Ising model on the bcc lattice, with J₁, J₂, J₄ and h

The infinite bcc lattice consists of the integer points (x, y, z) with all three coordinates even or all odd, with metric R² = x² + y² + z². Each site has a spin σ = ±1, and H = Σ J σᵢσⱼ − Σ h σᵢ, counting each pair once, with couplings labelled by symmetry class.

class | R² | example | pairs per site
1 | 3 | (0,0,0) to (1,1,1) | 4
2 | 4 | (0,0,0) to (2,0,0) | 3
4 | 11 | (0,0,0) to (3,1,1) | 12

Bound the ground-state energy per site, E₀, for (J₁, J₂, J₄, h) = (4, 1, 1, 51), (8, 6, −1, 1), (6, 4, −1, 30), (3, 1, 2, 1), (−5, 3, −1, 1), (8, 3, −1, 24), (4, −1, −1, 1) and (4, −3, −1, 6).

With spatial averages M = ⟨σ⟩ and C = ⟨σᵢσⱼ⟩, the energy per site is E = 4J₁C₁ + 3J₂C₂ + 12J₄C₄ − hM. An inequality that holds in every state of a small cluster can be averaged over all the cluster's symmetry images. That makes it a linear constraint on these moments in any configuration, periodic or not. Below, a, b, c, … are the values on a cluster's sites, in order, and brackets give the classes of their pairs. Each step adds a constraint that the last optimum violates, and minimizes E again. The steps were picked from a wider search, with the final certificate known.

For (4, 1, 1, 51), E = −51M + 16C₁ + 3C₂ + 12C₄. Term by term, E ≥ −82 at the moments (M, C₁, C₂, C₄) = (1, −1, −1, −1).
On the pair a (0,0,0), b (1,1,1) [in class 1], L₁ = ⟨(1−a)(1−b)⟩ = 1 − 2M + C₁ ≥ 0. It was −2 at the last optimum; now linear programming gives E ≥ −50 at (1, 1, −1, −1).
On (0,0,0), (3,1,1) [in class 4], L₂ = ⟨(1−a)(1−b)⟩ = 1 − 2M + C₄ ≥ 0. It was −2; now E ≥ −31 at (0, −1, −1, −1).
On the triangle a (0,0,0), b (0,2,0), c (3,1,1) [ab in class 2; ac, bc in 4], ⟨(a+b+c)²⟩ = 3 + 2C₂ + 4C₄ ≥ 1, as the sum is odd, so L₃ = 1 + C₂ + 2C₄ ≥ 0. It was −2; now E ≥ −57/2 at (1/2, 0, −1, 0).
On (0,0,0), (2,0,0) [in class 2], L₄ = ⟨(1−a)(1−b)⟩ = 1 − 2M + C₂ ≥ 0. It was −1; now E ≥ −82/3 at (1/3, −1/3, −1/3, −1/3).
On the tetrahedron a (0,0,0), b (2,0,0), c (1,−1,1), d (1,1,1) [ac, ad, bc, bd in 1; ab, cd in 2], ⟨(a+b+c+d−1)²⟩ = 5 − 8M + 8C₁ + 4C₂ ≥ 1, so L₅ = 1 − 2M + 2C₁ + C₂ ≥ 0. It was −2/3; now E ≥ −51/2 at (1/2, 0, 0, 0).
The certificate is E + 51/2 = (21/2)L₁ + 12L₂ + (1/4)L₄ + (11/4)L₅, in which no term is negative. From above, a search of periodic cells suggests σ = −1 only where x + y + z ≡ 0 mod 4 (4-site cell, D0₃ order). Per cell 8 of 16, 6 of 12 and 24 of 48 pairs are antiparallel, which matches the optimum, so E₀ = −51/2.
Relative to the ordering energy (a uniformly random configuration’s energy minus this one’s), 51/2, the gap went 222%, 96%, 22%, 12%, 7.2%, 0, and dropping one constraint reopens it to 41% (L₁), 73% (L₂), 2.0% (L₄) or 7.2% (L₅). For general couplings the multipliers are (h − 6J₂ − 24J₄)/2 on L₁, 12J₄ on L₂, (6J₂ + h − 8J₁ − 24J₄)/4 on L₄ and (8J₁ + 6J₂ + 24J₄ − h)/4 on L₅. Varying h alone, the proof holds for 50 ≤ h ≤ 62. Below 50 the structure is beaten by σ = −1 only where x ≡ 0 mod 2 (2-site cell, B2 order), with moments (0, −1, 1, −1). Above 62 it is beaten by σ = +1 everywhere, with moments (1, 1, 1, 1).

For (8, 6, −1, 1), E = −M + 32C₁ + 18C₂ − 12C₄. With L₁ to L₅, E ≥ −61 at (−1, −1, −1, 1).
On (0,0,0), (2,0,0), (1,1,1) [ac, bc in 1; ab in 2], (a+b+c)² ≥ 1 gives L₆ = 1 + 2C₁ + C₂ ≥ 0. It was −2; now E ≥ −30 at (0, 0, −1, 1).
On the sites of L₃, (a+b−c)² ≥ 1 gives L₇ = 1 + C₂ − 2C₄ ≥ 0. It was −2; now E ≥ −26 at (0, −1, 1, 1).
On (−2,0,0), (0,0,0), (1,1,1) [bc in 1; ab in 2; ac in 4], (b+c−a)² ≥ 1 gives L₈ = 1 + C₁ − C₂ − C₄ ≥ 0. It was −2; now E ≥ −22 at (0, −1/2, 0, 1/2).
On a (1,1,−1), b (0,0,0), c (2,0,0), d (0,2,0), e (1,1,1), f (3,1,1) [ab, ac, ad, be, ce, cf, de in 1; ae, bc, bd, ef in 2; af, cd in a further class 3, with R² = 8; bf, df in 4], ⟨(a+2b+c+d+e−f)²⟩ = 9 + 14C₁ + 8C₂ − 6C₄ ≥ 1, so L₉ = 4 + 7C₁ + 4C₂ − 3C₄ ≥ 0. It was −1; now E ≥ −18 at (0, −3/5, 1/5, 1/5).
The certificate is E + 18 = (1/2)L₅ + (3/2)L₆ + 4L₉. Take σ = −1 only where x + y + z ≡ 0, 1 mod 4 (4-site cell, B32 order). Per cell 8 of 16, 12 of 12 and 24 of 48 pairs are antiparallel, and the moments are (0, 0, −1, 0), so E₀ = −18.
Relative to the ordering energy, 18, the gap went 239%, 67%, 44%, 22%, 0, and dropping one constraint reopens it to 1.9% (L₅), 6.1% (L₆) or 22% (L₉). The simpler choice of σ = −1 only where x + y + z ≡ 0 mod 3 (3-site cell) has moments (1/3, 0, −1/3, 1/3), so the certificate's nonzero terms are L₆ = 2/3 and L₉ = 5/3, and it lies (3/2)·(2/3) + 4·(5/3) = 23/3 above the lower bound.

For (6, 4, −1, 30), E = −30M + 24C₁ + 12C₂ − 12C₄. With L₁ to L₉, E ≥ −108/5 at (2/5, −1/5, 1/5, 3/5).
On the tetrahedron a (0,0,0), b (0,2,0), c (1,1,1), d (3,1,1) [ac, bc in 1; ab, cd in 2; ad, bd in 4], ⟨(a+b+c−d−1)²⟩ = 5 − 4M + 4C₁ − 4C₄ ≥ 1, so L₁₀ = 1 − M + C₁ − C₄ ≥ 0. It was −1/5; now E ≥ −21 at (1/2, 0, 0, 1/2).
On a (−1,1,−1), b (1,1,−1), c (0,0,0), d (2,0,0), e (0,2,0), f (2,2,0), g (−1,1,1), k (1,1,1), add these lines, whose means follow the arrows:
  −(a + d + f + g) − 4(b + c + e + k) → −20M
  2(bc + be + ck + ek) + ac + ae + bd + bf + cg + dk + eg + fk → 16C₁
  2(bk + ce) + ag + df → 6C₂
  −(ad + af + dg + fg) → −4C₄
Over 2⁸ states the least sum is −10, so L₁₁ = 5 − 10M + 8C₁ + 3C₂ − 2C₄ ≥ 0. It was −1; now E ≥ −18 at (3/5, 1/5, 1/5, 3/5).
The certificate is E + 18 = 3L₇ + 3L₁₁. Take σ = −1 only where x + y + z ≡ 0 mod 3 (3-site cell). Per cell 6 of 12, 6 of 9 and 12 of 36 pairs are antiparallel, and the moments are (1/3, 0, −1/3, 1/3), so E₀ = −18.
Relative to the ordering energy, 18, the gap went 20%, 17%, 0, and dropping one constraint reopens it to 20% (L₇) or 17% (L₁₁). The simpler choice of σ = +1 everywhere has moments (1, 1, 1, 1), so the certificate's nonzero term is L₁₁ = 4, and it lies 3·4 = 12 above the lower bound.

For (3, 1, 2, 1), E = −M + 12C₁ + 3C₂ + 24C₄. With L₁ to L₁₁, E ≥ −33 at (0, −1, 1, −1).
The certificate is E + 33 = (5/2)L₃ + (1/2)L₅ + 11(1 + C₁) + 19(1 + C₄). Take σ = −1 only where x ≡ 0 mod 2 (2-site cell, B2 order). Per cell 8 of 8, 0 of 6 and 24 of 24 pairs are antiparallel, which matches the optimum, so E₀ = −33.
As M = (1/2)L₃ − (1/2)L₅ + (1 + C₁) − (1 + C₄), any configuration within ε of E₀ has −ε ≤ M ≤ (1/5)ε.

For (−5, 3, −1, 1), E = −M − 20C₁ + 9C₂ − 12C₄. With L₁ to L₁₁, E ≥ −29 at (0, 1, −1, 0).
On the sites of L₆, (a+b−c)² ≥ 1 gives L₁₂ = 1 − 2C₁ + C₂ ≥ 0. It was −2; now E ≥ −24 at (1, 1, 1, 1).
The certificate is E + 24 = (1/2)L₄ + 6L₇ + (5/2)L₁₂ + 15(1 − C₁). Take σ = +1 everywhere. Per cell 0 of 4, 0 of 3 and 0 of 12 pairs are antiparallel, which matches the optimum, so E₀ = −24.
Relative to the ordering energy, 24, the gap went 21%, 0, and dropping one constraint reopens it to 21% (L₁₂). Dropping just L₄ or L₇ costs nothing. For general couplings the multipliers are h/2 on L₄, −6J₄ on L₇, (6J₂ + 12J₄ − h)/2 on L₁₂ and h − 4J₁ − 6J₂ − 12J₄ on (1 − C₁). Varying h alone, the proof holds for 0 ≤ h ≤ 6.

For (8, 3, −1, 24), E = −24M + 32C₁ + 9C₂ − 12C₄. With L₁ to L₁₂, E ≥ −145/7 at (1/14, −1/2, 1/7, 5/14).
On a (1,1,−1), b (0,0,0), c (2,0,0), d (0,2,0), e (2,2,0), f (−1,1,1), g (1,1,1), add:
  −(a + b + d + f) → −4M
  ab + ac + ad + ae + bf + cg + df + eg → 8C₁
  ag + bd + ce − fg → 2C₂
  −(cf + ef) → −2C₄
Over 2⁷ states the least sum is −4, so L₁₃ = 2 − 2M + 4C₁ + C₂ − C₄ ≥ 0. It was −5/14; now E ≥ −331/17 at (3/17, −5/17, 1/17, 9/17).
On a (−1,1,−1), b (0,0,0), c (2,0,0), d (0,2,0), e (2,2,0), f (−1,1,1), g (1,1,1), k (1,1,3), add:
  k − f − 2(a + b + d + g) → −8M
  2(ab + ad + bg + dg) + bf + cg + df + eg → 12C₁
  2bd + af + ce + fg − 2gk → 3C₂
  −(ac + ae + bk + ck + dk + ek) → −6C₄
  ag − fk → 0, in class 3
Over 2⁸ states the least sum is −7, so L₁₄ = 7 − 8M + 12C₁ + 3C₂ − 6C₄ ≥ 0. It was −16/17; now E ≥ −91/5 at (1/5, −2/5, 1/5, 1/5).
The certificate is E + 91/5 = (2/5)L₅ + (4/5)L₁₁ + 2L₁₃ + (7/5)L₁₄. Take σ = −1 only where x + y + z ≡ 0, 2 mod 5 (5-site cell). Per cell 14 of 20, 6 of 15 and 24 of 60 pairs are antiparallel, which matches the optimum, so E₀ = −91/5.
Relative to the ordering energy, 91/5, the gap went 14%, 7.0%, 0, and dropping one constraint reopens it to 0.29% (L₅), 1.3% (L₁₁), 1.1% (L₁₃) or 7.0% (L₁₄). As C₁ = −2/5 − (7/10)L₅ + (1/10)L₁₁ + L₁₃ − (1/5)L₁₄, any configuration within ε of E₀ has −2/5 − (7/4)ε ≤ C₁ ≤ −2/5 + (1/2)ε.

For (4, −1, −1, 1), E = −M + 16C₁ − 3C₂ − 12C₄. With L₁ to L₁₄, E ≥ −166/13 at (−1/13, −5/13, 1/13, 7/13).
On a (0,0,0), b (2,0,0), c (−1,1,1), d (1,1,1), e (1,3,1), f (0,0,2), add:
  2df + ac + ad + bd + cf → 6C₁
  af + cd − de → C₂
  −(ae + ef) → −2C₄
  bf − ce → 0, in class 3
Over 2⁶ states the least sum is −3, so L₁₅ = 3 + 6C₁ + C₂ − 2C₄ ≥ 0. It was −4/13; now E ≥ −37/3 at (0, −1/3, 1/9, 5/9).
On a (0,0,0), b (2,0,0), c (0,2,0), d (2,2,0), e (−1,1,1), f (1,1,1), g (1,1,3), add:
  ae + af + bf + ce + cf + df → 6C₁
  ac + bd − 2fg → 0, in class 2
  −(ag + be + bg + cg + de + dg) → −6C₄
Over 2⁷ states the least sum is −4, so L₁₆ = 2 + 3C₁ − 3C₄ ≥ 0. It was −2/3; now E ≥ −133/12 at (1/12, −1/2, 1/3, 1/6).
On a (1,1,−1), b (0,0,0), c (2,0,0), d (0,2,0), e (2,2,0), f (1,−1,1), g (−1,1,1), k (1,1,1), l (0,0,2), add:
  −(a + b + c + d + f + g + k + l) → −8M
  4(ae + ek) + 3(ck + dk) + 2(ac + ad + kl) + ab + bf + bg + cf + dg + fl + gl → 27C₁
  3ak + ce + de − 2(fk + gk) → C₂
  −al − 2(cg + df) − 3(ef + eg) → −11C₄
  cd + cl + dl + fg − 2(af + ag) → 0, in class 3
Over 2⁹ states the least sum is −15, so L₁₇ = 15 − 8M + 27C₁ + C₂ − 11C₄ ≥ 0. It was −2/3; now E ≥ −11 at (0, −1/2, 1/3, 1/6).
The certificate is E + 11 = (29/8)L₈ + (1/2)L₁₅ + 2L₁₆ + (1/8)L₁₇. Take σ = −1 only where 3x − z ≡ 0, 2 mod 8 (4-site cell). Per cell 12 of 16, 4 of 12 and 20 of 48 pairs are antiparallel, which matches the optimum, so E₀ = −11.
Relative to the ordering energy, 11, the gap went 16%, 12%, 0.76%, 0, and dropping one constraint reopens it to 22% (L₈), 3.0% (L₁₅), 12% (L₁₆) or 0.76% (L₁₇). For general couplings the multipliers are (8J₁ − 24J₂ + 24J₄ − 3h)/8 on L₈, (2J₁ + 6J₄ − h)/2 on L₁₅, J₂ − J₁ − 7J₄ on L₁₆ and h/8 on L₁₇. Varying h alone, the proof holds for 0 ≤ h ≤ 2.

For (4, −3, −1, 6), E = −6M + 16C₁ − 9C₂ − 12C₄. With L₁ to L₁₇, E ≥ −14 at (1/4, −1/2, 1/2, 0).
On a (−1,1,−1), b (1,1,−1), c (0,0,0), d (2,0,0), e (0,2,0), f (2,2,0), g (1,−1,1), k (−1,1,1), l (1,1,1), m (0,0,2), add:
  −(b + c + d + e + g + k + l + m) → −8M
  3(ck + dl) + 2(ac + cg + fl + lm) + ae + bc + bd + be + bf + dg + ek + el + gm + km − 2cl → 22C₁
  −(ab + cm + ef + gl) − 2(cd + kl) → −8C₂
  −(bm + eg) − 2(ad + af + am + dk + fg + fk) → −14C₄
  bk + de + dm + gk − 2(al + cf) → 0, in class 3
Over 2¹⁰ states the least sum is −16, so L₁₈ = 8 − 4M + 11C₁ − 4C₂ − 7C₄ ≥ 0. It was −1/2; now E ≥ −97/7 at (3/7, −1/7, 3/7, 3/7).
On the sites of L₁₆, add:
  2g − (a + c) − 2(b + d) − 4f → −8M
  4(bf + df) + ae + af + ce + cf → 12C₁
  2bd − 2ef − 4fg → −4C₂
  −(ag + cg) − 2(be + bg + de + dg) → −10C₄
Over 2⁷ states the least sum is −10, so L₁₉ = 5 − 4M + 6C₁ − 2C₂ − 5C₄ ≥ 0. It was −4/7; now E ≥ −41/3 at (1/3, −1/3, 5/9, 1/9).
The certificate is E + 41/3 = L₁ + (17/3)L₈ + (2/3)L₁₈ + (1/3)L₁₉. Take σ = −1 only where z ≡ 0 mod 3 (3-site cell, C11b order). Per cell 8 of 12, 2 of 9 and 16 of 36 pairs are antiparallel, which matches the optimum, so E₀ = −41/3.
Relative to the ordering energy, 41/3, the gap went 2.4%, 1.4%, 0, and dropping one constraint reopens it to 2.0% (L₁), 19% (L₈), 2.4% (L₁₈) or 1.4% (L₁₉). For general couplings the multipliers are (16J₄ + h − 4J₂)/2 on L₁, (8J₄ + h − 8J₁ − 17J₂)/3 on L₈, (8J₁ + 2J₂ + 16J₄ − h)/6 on L₁₈ and (4J₂ + h − 8J₁ − 40J₄)/6 on L₁₉. Varying h alone, the proof holds for 4 ≤ h ≤ 10. Below 4 the structure is beaten by σ = −1 only where x ≡ 0 mod 2 (2-site cell, B2 order), with moments (0, −1, 1, −1). Above 10 it is beaten by σ = +1 everywhere, with moments (1, 1, 1, 1).

The searches whose results were kept took 3 s.